Uncertainty principles compared for a quartic potential with a 1/r⁴ core in four dimensions

(a) A particle in four dimensions has H = −∇² + V with V = r⁴ + 2/r⁴ (ħ²/2m = 1). E₀ is its lowest energy. Find which inequalities for the kinetic energy T bound E₀, and how well.
(b) E₀ is its lowest energy with angular momentum ℓ = 2. The rest is as in (a).
(c) E₀ is its lowest energy with angular momentum ℓ = 3. The rest is as in (a).

Bounds are rounded outwards (lower ones down, upper ones up). Gaps and percentages come from the rounded numbers as printed.

(a) The ground state has no node, so work among radial states. Here ∇²ψ = ψ″ + 3ψ′/r, with weight r³.

The radial field r^q has divergence (q + 3)r^(q − 1), so Cauchy–Schwarz gives 4T⟨r^(2q)⟩ ≥ (q + 3)²⟨r^(q − 1)⟩². The power means ⟨r^k⟩^(1/k) grow with k.

Hardy, q = −1. T ≥ ⟨1/r²⟩, so H ≥ U = r⁴ + 1/r² + 2/r⁴, and
  r⁴(U − 29/8) = r⁸ − 29r⁴/8 + r² + 2 = (r² − 5/4)²(r⁴ + 5r²/2 + 1/16) + (r² − 11/8)² + 3/256 ≥ 0
gives E₀ ≥ 29/8 = 3.625.

Coulomb, q = 0. With s = 1/⟨1/r⟩, T ≥ 9/(4s²), while ⟨r⁴⟩ ≥ s⁴ and ⟨1/r⁴⟩ ≥ 1/s⁴. So ⟨H⟩ ≥ F = s⁴ + 9/(4s²) + 2/s⁴, and
  s⁴(F − 9/2) = s⁸ − 9s⁴/2 + 9s²/4 + 2 = s²(s² − 4/3)²(s² + 8/3) + (5/6)(s² − 3/2)² + s²/108 + 1/8 ≥ 0
gives E₀ ≥ 9/2 = 4.5.

Heisenberg, q = 1. With s = √⟨r²⟩, T ≥ 4/s², while ⟨r⁴⟩ ≥ s⁴ and ⟨1/r⁴⟩ ≥ 1/s⁴. So ⟨H⟩ ≥ F = s⁴ + 4/s² + 2/s⁴, and
  s⁴(F − 29/5) = s⁸ − 29s⁴/5 + 4s² + 2 = (s² − 3/2)²(s⁴ + 3s² + 3/4) + (1/5)(s² − 5/4)² ≥ 0
gives E₀ ≥ 29/5 = 5.8.

Upper bound. The mean energy of any trial state is at least E₀. Take ψ = φ = r^(7/3) e^(−4r²/3), so that ψ′/φ = 7/(3r) − 8r/3. Averaging over the normalized φ², ⟨rⁿ⁺²⟩/⟨rⁿ⟩ = (3n + 26)/16, so ⟨1/r⁴⟩ = 32/35, ⟨1/r²⟩ = 4/5, ⟨r²⟩ = 13/8 and ⟨r⁴⟩ = 13/4. Then
  kinetic = ⟨64r²/9 − 112/9 + 49/(9r²)⟩ = 104/9 − 112/9 + 196/45 = 52/15
  potential = ⟨r⁴ + 2/r⁴⟩ = 13/4 + 64/35 = 711/140
and E₀ ≤ 52/15 + 711/140 = 3589/420 < 8.546.

So 5.800 ≤ E₀ ≤ 8.546, a gap of 48% of the zero-point energy (5.69). Numerically (uncertified) E₀ ≈ 8.5137. On the same scale the lower bounds 3.625, 4.500 and 5.800 miss it by 86%, 71% and 48%, and the upper by 0.57%.

(b) Writing ψ = r²Yf(r), with Y a spherical harmonic, makes f a radial function in 8 dimensions, with ∇²f = f″ + 7f′/r and weight r⁷.

The radial field r^q has divergence (q + 7)r^(q − 1), so Cauchy–Schwarz gives 4T⟨r^(2q)⟩ ≥ (q + 7)²⟨r^(q − 1)⟩².

Hardy, q = −1. T ≥ 9⟨1/r²⟩, so H ≥ U = r⁴ + 9/r² + 2/r⁴, and
  r⁴(U − 44/5) = r⁸ − 44r⁴/5 + 9r² + 2 = r²(r² − 7/4)²(r² + 7/2) + (31/80)(r² − 275/124)² + 747/7936 ≥ 0
gives E₀ ≥ 44/5 = 8.8.

Coulomb, q = 0. With s = 1/⟨1/r⟩, T ≥ 49/(4s²), while ⟨r⁴⟩ ≥ s⁴ and ⟨1/r⁴⟩ ≥ 1/s⁴. So ⟨H⟩ ≥ F = s⁴ + 49/(4s²) + 2/s⁴, and
  s⁴(F − 21/2) = s⁸ − 21s⁴/2 + 49s²/4 + 2 = s²(s² − 19/10)²(s² + 19/5) + (33/100)(s² − 367/165)² + 30311/82500 ≥ 0
gives E₀ ≥ 21/2 = 10.5.

Heisenberg, q = 1. With s = √⟨r²⟩, T ≥ 16/s², while ⟨r⁴⟩ ≥ s⁴ and ⟨1/r⁴⟩ ≥ 1/s⁴. So ⟨H⟩ ≥ F = s⁴ + 16/s² + 2/s⁴, and
  s⁴(F − 62/5) = s⁸ − 62s⁴/5 + 16s² + 2 = s²(s² − 21/10)²(s² + 21/5) + (83/100)(s² − 1261/830)² + 69879/830000 ≥ 0
gives E₀ ≥ 62/5 = 12.4.

Upper bound. Take f = φ = r^(4/3) e^(−4r²/3), so that f′/φ = 4/(3r) − 8r/3. Averaging over the normalized φ², ⟨rⁿ⁺²⟩/⟨rⁿ⟩ = (3n + 32)/16, so ⟨1/r⁴⟩ = 32/65, ⟨1/r²⟩ = 8/13, ⟨r²⟩ = 2 and ⟨r⁴⟩ = 19/4. Then
  kinetic = ⟨64r²/9 − 64/9 + 16/(9r²)⟩ = 128/9 − 64/9 + 128/117 = 320/39
  potential = ⟨r⁴ + 2/r⁴⟩ = 19/4 + 64/65 = 1491/260
and E₀ ≤ 320/39 + 1491/260 = 10873/780 < 13.94.

So 12.40 ≤ E₀ ≤ 13.94, a gap of 14% of the height above the bottom of the well (11.1). Numerically (uncertified) E₀ ≈ 13.920. On the same scale the lower bounds 8.80, 10.50 and 12.40 miss it by 46%, 31% and 14%, and the upper by 0.18%.

(c) Writing ψ = r³Yf(r), with Y a spherical harmonic, makes f a radial function in 10 dimensions, with ∇²f = f″ + 9f′/r and weight r⁹.

The radial field r^q has divergence (q + 9)r^(q − 1), so Cauchy–Schwarz gives 4T⟨r^(2q)⟩ ≥ (q + 9)²⟨r^(q − 1)⟩².

Hardy, q = −1. T ≥ 16⟨1/r²⟩, so H ≥ U = r⁴ + 16/r² + 2/r⁴, and
  r⁴(U − 62/5) = r⁸ − 62r⁴/5 + 16r² + 2 = r²(r² − 21/10)²(r² + 21/5) + (83/100)(r² − 1261/830)² + 69879/830000 ≥ 0
gives E₀ ≥ 62/5 = 12.4.

Coulomb, q = 0. With s = 1/⟨1/r⟩, T ≥ 81/(4s²), while ⟨r⁴⟩ ≥ s⁴ and ⟨1/r⁴⟩ ≥ 1/s⁴. So ⟨H⟩ ≥ F = s⁴ + 81/(4s²) + 2/s⁴, and
  s⁴(F − 115/8) = s⁸ − 115s⁴/8 + 81s²/4 + 2 = s²(s² − 9/4)²(s² + 9/2) + (13/16)(s² − 81/52)² + 95/3328 ≥ 0
gives E₀ ≥ 115/8 = 14.375.

Heisenberg, q = 1. With s = √⟨r²⟩, T ≥ 25/s², while ⟨r⁴⟩ ≥ s⁴ and ⟨1/r⁴⟩ ≥ 1/s⁴. So ⟨H⟩ ≥ F = s⁴ + 25/s² + 2/s⁴, and
  s⁴(F − 33/2) = s⁸ − 33s⁴/2 + 25s² + 2 = s²(s² − 19/8)²(s² + 19/4) + (27/64)(s² − 17/8)² + 389/4096 ≥ 0
gives E₀ ≥ 33/2 = 16.5.

Upper bound. Take f = φ = r^(3/2) e^(−11r²/8), so that f′/φ = 3/(2r) − 11r/4. Averaging over the normalized φ², ⟨rⁿ⁺²⟩/⟨rⁿ⟩ = 2(n + 13)/11, so ⟨1/r⁴⟩ = 11/36, ⟨1/r²⟩ = 1/2, ⟨r²⟩ = 26/11 and ⟨r⁴⟩ = 780/121. Then
  kinetic = ⟨121r²/16 − 33/4 + 9/(4r²)⟩ = 143/8 − 33/4 + 9/8 = 43/4
  potential = ⟨r⁴ + 2/r⁴⟩ = 780/121 + 11/18 = 15371/2178
and E₀ ≤ 43/4 + 15371/2178 = 77569/4356 < 17.808.

So 16.500 ≤ E₀ ≤ 17.808, a gap of 8.7% of the height above the bottom of the well (15.0). Numerically (uncertified) E₀ ≈ 17.7832. On the same scale the lower bounds 12.400, 14.375 and 16.500 miss it by 36%, 23% and 8.6%, and the upper by 0.17%.